He₂³⁺ at a bond length of 0.4, lowest σu state: a lower bound from the local energy, built term by term

An electron moves around two fixed nuclei on the z axis: A, of charge 2, at z = −0.2, and B, of charge 2, at z = 0.2. Its distances are a from A and b from B. E is the lowest level with angular momentum 0 about the z axis that is odd in z. In atomic units, without the constant Coulomb energy between A and B,
  H = −∇²/2 + V, with V = −2/a − 2/b.
A large variational calculation gives E ≈ −2.17098 (computed), and the continuum for this symmetry starts at 0. The task is to prove a lower bound without a basis set.

The configurations are |a − b| ≤ 0.4 ≤ a + b. Let c = (a² + b² − 0.16)/(2ab), the cosine of the angle between the directions to A and B. Also z = (a² − b²)/0.8. The lowest state is unique and has no nodes beyond those that its symmetry forces, so it is χ times a function of a and b that is symmetric in a and b, where χ = z. As ∇²χ = 0, ∇²(χf) = χΔf, where Δf = ∇²f + 2∇χ·∇f/χ. Then
  |∇a|² = 1, |∇b|² = 1, ∇a·∇b = c, Δa = 2/(5az) + 4/a, Δb = 4/b − 2/(5bz).

The local energy of φ = χ exp(−S) is
  W = Hφ/φ = V + ΔS/2 − |∇S|²/2.
For any state ψ of this form, integration by parts gives ⟨ψ|H − W|ψ⟩ = ∫|∇ψ − ψ∇φ/φ|²/2 ≥ 0, so E ≥ inf W (Barta's inequality). Here S must be finite inside the region. It may have cusps, but no kink across a surface, which would add a delta function to W. W is concave in the coefficients of S, so optimizing them is a convex problem with one constraint for each configuration, and only a few constraints are active. Adding a multiple of f to S changes W at the rate Δf/2 − ∇S·∇f. It can raise the best bound by at most its coefficient times the sum of these rates, weighted by the active constraints' Lagrange multipliers. Limits are for ε → 0⁺. Where W diverges, the constraint is that its leading coefficient is not negative, and the rates are those of that coefficient. The rates use the printed coefficients. Multipliers and optimized values are only computed. The multipliers add up to 1, apart from those where W diverges, and negligible ones are left out. “Proved” means that W ≥ the bound, with its denominators cleared, was verified rigorously for all configurations by Bernstein subdivision. Proved bounds are rounded down, and the gaps and their percentages come from the bounds and E as printed.

Start with S = α(a + b), for which
  W = α/(5az) − α/(5bz) + 2(α − 1)/a + 2(α − 1)/b − α² − α²c.
With α = 2, E ≥ −8 is proved, which leaves a gap of 5.8 to the computed E.
At the optimum, the active constraints are:
  (1) a = 1/ε + 0.4, b = 1/ε (far away, on the axis, on the side of B): W → −2α², multiplier 1
  (2) a = 0.4 + ε, b = ε (at B): εW → α − 2, multiplier 8

Each new term comes from a scan of simple ones, with constants sized from the variational wave function. Every candidate in turn is added, with all the coefficients roughly optimized, and one is picked by how much of the gap it closes, with a penalty for a long Δf. The other candidates shown are sampled afterwards, favouring those that gain, but leaving out any that beat it or nearly tie. Pairs of the candidates shown are tried too, though some may be skipped. A pair is kept only if it looks clearly better than those tried that include the term picked and have no tiny coefficient. The search also tries dropping a term that it added earlier, or changing any constant in it. These tries are reported only when they are adopted.

Round 1. About 35 candidates are tried for a term βf, including these:
  f = ln(a² + b²), Δf = 20/(a² + b²) − 4a²/(a² + b²)² − 4b²/(a² + b²)² − 8abc/(a² + b²)².
  f = ln(a + b), Δf = 2/(5az(a + b)) − 2/(5bz(a + b)) + 4/(a(a + b)) + 4/(b(a + b)) − 2(1 + c)/(a + b)².
  f = ln(3 + a) + ln(3 + b), Δf = 2/(5az(3 + a)) + 4/(a(3 + a)) − 1/(3 + a)² − 2/(5bz(3 + b)) + 4/(b(3 + b)) − 1/(3 + b)².
  f = a² + b², Δf = 20. It makes ε²W → −8β² at a = 1/ε + 0.4, b = 1/ε, so β = 0.
With all the coefficients optimized again:
  f | rates at (1), (2) | weighted sum | best β | bound
  ln(a² + b²) | 0, 0 | 0 | no gain (meaning under about 1% of what is left to gain)
  ln(a + b) | 0, 2.5 | 20 | 0.41 | −2.3
  ln(3 + a) + ln(3 + b) | 0, 0.33 | 2.6 | 9.5 | −2.9
Keep ln(a + b), so that S = α(a + b) + β ln(a + b).
With β = 0.41 and α = 0.98, E ≥ −2.342 is proved, which leaves a gap of 0.17.
At the optimum, the active constraints are:
  (1) a = 1.12, b = 0.72 (on the axis, on the side of B): multiplier 1
  (2) a = 0.4 + ε, b = ε (at B): εW → α + 5β/2 − 2, multiplier 0.3
Constraint (1) lies on a = 0.4 + b, where
  W = 2(α − 1)/b − α/(b(1 + 5b)) + 5α/((1 + 5b)(2 + 5b)) + 5β/((1 + 5b)(2 + 5b)(0.4 + 2b)) − β/(b(1 + 5b)(0.4 + 2b)) + 10(α − 1)/(2 + 5b) + 10β/((2 + 5b)(0.4 + 2b)) + 2β/(b(0.4 + 2b)) − 2β/(0.4 + 2b)² − (2α + 2β/(0.4 + 2b))²/2.

Round 2. About 35 candidates are tried for a term γf, including these:
  f = 1/(a + b), Δf = −2/(ab(a + b)).
  f = ln(2 + ab), Δf = −(24 − 250a² + 8ab − 250b² − 75a³b − 75ab³)/(25ab(2 + ab)²).
  f = ln(0.3 + (a − b)²), Δf = 4(a − b)/(5az(0.3 + (a − b)²)) + 4(a − b)/(5bz(0.3 + (a − b)²)) + 8(a − b)/(a(0.3 + (a − b)²)) − 8(a − b)/(b(0.3 + (a − b)²)) + 4(1 − c)/(0.3 + (a − b)²) + 8(a − b)²(c − 1)/(0.3 + (a − b)²)².
  f = ln(a² + b²).
  f = (a − b)², Δf = 4a/(5bz) − 4b/(5az) + 20 − 8a/b − 8b/a − 4c.
  f = a² + b². It makes ε²W → −8γ² at a = 1/ε + 0.4, b = 1/ε, so γ = 0.
With all the coefficients optimized again:
  f | rates at (1), (2) | weighted sum | best γ | bound
  1/(a + b) | 0.75, −6.3 | −1.1 | −0.11 | −2.239
  ln(2 + ab) | 0.060, 0.2 | 0.12 | 0.95 | −2.227
  ln(0.3 + (a − b)²) | −0.86, −1.7 | −1.4 | −0.040 | −2.284
  ln(a² + b²) | −1.5, 0 | −1.5 | −0.018 | −2.311
  (a − b)² | −0.40, −0.8 | −0.64 | −0.11 | −2.268
Some of their pairs, including the one that looked best, as γf + δg:
  f | g | best γ, δ | bound
  1/(a + b) | ln(2 + ab) | −0.019, 0.90 | −2.220
  1/(a + b) | (a − b)² | −0.11, −0.11 | −2.175
  1/(a + b) | ln(a² + b²) | −0.094, −0.025 | −2.225
  1/(a + b) | ln(0.3 + (a − b)²) | −0.11, −0.038 | −2.190
Keep 1/(a + b) and (a − b)², so that S = α(a + b) + β ln(a + b) + γ/(a + b) + δ(a − b)².
With δ = −0.1086, γ = −0.11, β = 0.11 and α = 1.0356, E ≥ −2.1756 is proved, which leaves a gap of 0.0046.
At the optimum, the active constraints are:
  (1) a = 1.28, b = 0.97 (on the side of B): multiplier 0.9
  (2) a = 0.51, b = 0.2 (on the side of B): multiplier 0.1

Round 3. About 30 candidates are tried for a term ηf, including these:
  f = a²/(2 + a²) + b²/(2 + b²), Δf = 4/(5z(2 + a²)) + 10/(2 + a²) − 4a²/(5z(2 + a²)²) − 18a²/(2 + a²)² + 8a⁴/(2 + a²)³ − 4/(5z(2 + b²)) + 10/(2 + b²) + 4b²/(5z(2 + b²)²) − 18b²/(2 + b²)² + 8b⁴/(2 + b²)³.
  f = ln(a² + b²).
  f = b/(3 + a) + a/(3 + b), Δf = −2/(5bz(3 + a)) + 4/(b(3 + a)) − 2b/(5az(3 + a)²) − 4b/(a(3 + a)²) − 2c/(3 + a)² + 2b/(3 + a)³ + 2/(5az(3 + b)) + 4/(a(3 + b)) + 2a/(5bz(3 + b)²) − 4a/(b(3 + b)²) − 2c/(3 + b)² + 2a/(3 + b)³.
  f = 1/(a² + b²), Δf = −20/(a² + b²)² + 8a²/(a² + b²)³ + 8b²/(a² + b²)³ + 16abc/(a² + b²)³.
  f = (a − b)²/(0.3 + (a − b)²), Δf = 12(36 − 415a² + 830ab − 415b² − 250a⁴ + 1000a³b − 1500a²b² + 1000ab³ − 250b⁴)/(5ab(3 + 10a² − 20ab + 10b²)³).
  f = ln(0.5 + ab), Δf = −2(12 − 125a² + 16ab − 125b² − 150a³b − 150ab³)/(25ab(1 + 2ab)²).
  f = ln(1 + a² + b²), Δf = 12(43 + 25a² + 25b²)/(25(1 + a² + b²)²).
With all the coefficients optimized again:
  f | rates at (1), (2) | weighted sum | best η | bound
  a²/(2 + a²) + b²/(2 + b²) | −0.52, 2.6 | −0.21 | −0.0099 | −2.1742
  ln(a² + b²) | −1.4, 12 | −0.06 | no gain
  b/(3 + a) + a/(3 + b) | −0.22, 1.7 | −0.028 | −0.087 | −2.1737
  1/(a² + b²) | 1.14, −8.57 | 0.17 | no gain
  (a − b)²/(0.3 + (a − b)²) | −0.092, −1.1 | −0.19 | −0.00025 | −2.1754
  ln(0.5 + ab) | −0.77, 4.9 | −0.20 | −0.019 | −2.1741
  ln(1 + a² + b²) | −0.73, 4.6 | −0.20 | −0.014 | −2.1739
Some of their pairs, including the one that looked best, as ηf + ζg:
  f | g | best η, ζ | bound
  a²/(2 + a²) + b²/(2 + b²) | ln(0.5 + ab) | −0.0073, −0.0074 | −2.1731
  b/(3 + a) + a/(3 + b) | ln(0.5 + ab) | −0.068, −0.0042 | −2.1733
  ln(a² + b²) | ln(0.5 + ab) | −0.0023, −0.018 | −2.1730
  ln(0.5 + ab) | ln(1 + a² + b²) | −0.0082, −0.0094 | −2.1726
Keep ln(0.5 + ab) and ln(1 + a² + b²), so that S = α(a + b) + β ln(a + b) + γ/(a + b) + δ(a − b)² + η ln(0.5 + ab) + ζ ln(1 + a² + b²).
With ζ = −0.009, η = −0.008, δ = −0.1084, γ = −0.097, β = 0.1258 and α = 1.04144, E ≥ −2.17267 is proved, which leaves a gap of 0.0017.
At the optimum, the active constraints are:
  (1) a = 1.06, b = 0.76 (on the side of B): multiplier 0.79
  (2) a = 3.3, b = 3 (on the side of B): multiplier 0.16
  (3) a = 0.47, b = 0.15 (on the side of B): multiplier 0.05

Round 4. About 17 candidates are tried for a term κf, including these:
  f = b/(0.3 + a) + a/(0.3 + b).
  f = (a − b)²/(0.3 + (a − b)²).
  f = a²/(0.5 + a²) + b²/(0.5 + b²), Δf = 4/(5z(0.5 + a²)) + 10/(0.5 + a²) − 4a²/(5z(0.5 + a²)²) − 18a²/(0.5 + a²)² + 8a⁴/(0.5 + a²)³ − 4/(5z(0.5 + b²)) + 10/(0.5 + b²) + 4b²/(5z(0.5 + b²)²) − 18b²/(0.5 + b²)² + 8b⁴/(0.5 + b²)³.
  f = ab/(0.5 + ab), Δf = −2(12 − 125a² + 8ab − 125b² − 50a³b − 50ab³)/(25ab(1 + 2ab)³).
With all the coefficients optimized again:
  f | rates at (1), (2), (3) | weighted sum | best κ | bound
  b/(0.3 + a) + a/(0.3 + b) | −0.206, −0.0810, 3.03 | −0.024 | no gain
  (a − b)²/(0.3 + (a − b)²) | −0.078, −0.0064, −2.3 | −0.18 | no gain
  a²/(0.5 + a²) + b²/(0.5 + b²) | −0.82, −0.11, 7.6 | −0.29 | −0.0022 | −2.17226
  ab/(0.5 + ab) | −0.45, −0.056, 4.9 | −0.12 | −0.010 | −2.17212
Keep ab/(0.5 + ab), so that S = α(a + b) + β ln(a + b) + γ/(a + b) + δ(a − b)² + η ln(0.5 + ab) + ζ ln(1 + a² + b²) + κab/(0.5 + ab).
With κ = −0.01, ζ = −0.019, η = −0.002, δ = −0.1055, γ = −0.089, β = 0.1417 and α = 1.03981, E ≥ −2.17216 is proved, which leaves a gap of 0.0012.

So far, S = 1.03981(a + b) + 0.1417 ln(a + b) − 0.089/(a + b) − 0.1055(a − b)² − 0.002 ln(0.5 + ab) − 0.019 ln(1 + a² + b²) − 0.01ab/(0.5 + ab)
gives E ≥ −2.17216. The gap is 0.020% of the first one, and 0.054% of the binding energy. Optimized, all the terms give −2.17212, and leaving out one that was added earlier would give:
  without ln(a + b): −2.1841
  without 1/(a + b): −2.198
  without (a − b)²: −2.192
  without ln(0.5 + ab): −2.17214
  without ln(1 + a² + b²): −2.1737

The search went further. Those steps are left out, as each gained little or was not proved, but they did lead to a better bound. The best one proved is E ≥ −2.17208, which leaves a gap of 0.0011, and comes from
  S = 1.03674(a + b) + 0.1496 ln(a + b) − 0.085/(a + b) − 0.1056(a − b)² − 0.019 ln(1 + a² + b²) − 0.019ab/(0.5 + ab) + 0.003(a/(0.3 + a) + b/(0.3 + b)).